Bounds at every coupling for a quadratic-plus-quartic potential in five dimensions

A particle in five dimensions has H = −∇² + V with V = 4r² + gr⁴ (ħ²/2m = 1). E₀ is its lowest energy with angular momentum ℓ = 1. Enclose E₀ for every g > 0 between two values of a single function.

Bounds are rounded outwards (lower ones down, upper ones up). Percentage gaps come from the rounded numbers as printed.

Writing ψ = rYf(r), with Y a spherical harmonic, makes f a radial function in 7 dimensions, with ∇²f = f″ + 6f′/r and weight r⁶.

With s = √⟨r²⟩, the uncertainty principle puts the kinetic energy at or above 49/(4s²), and ⟨r⁴⟩ ≥ s⁴. So E₀ ≥ ε(g), the minimum of Φ(s) = gs⁴ + 4s² + 49/(4s²). Setting Φ′ = 0 gives
  g = 49/(8s⁶) − 2/s² and ε = 2s² + 147/(8s²)
which is the global minimum, as Φ(t) − ε = (t² − s²)²[49/(4s⁴) + gt²]/t².

The state f = e^(−ar²/2) with a = 7/(2s²) saturates the first inequality, but has ⟨r⁴⟩ = 63/(4a²) = 9s⁴/7. So ε(g) ≤ E₀ ≤ ε(9g/7), and as g → ∞ the ratio of the bounds tends to (9/7)^(1/3) ≈ 1.09. At g = 1/10, 1 and 10, Φ is least near s = 1.296, 1.163 and 0.8874, and at 9/7 times those couplings near 1.290, 1.137 and 0.8558.

At three couplings, the last bounds on E₀ and their gap as a share of the kinetic energy are
g | lower | upper | numerical (uncertified) | kinetic energy (uncertified) | gap
1/10 | 14.293 | 14.374 | 14.373 | 7.36 | 1.1%
1 | 16.29 | 16.80 | 16.77 | 9.45 | 5.4%
10 | 24.90 | 26.56 | 26.43 | 16.6 | 10%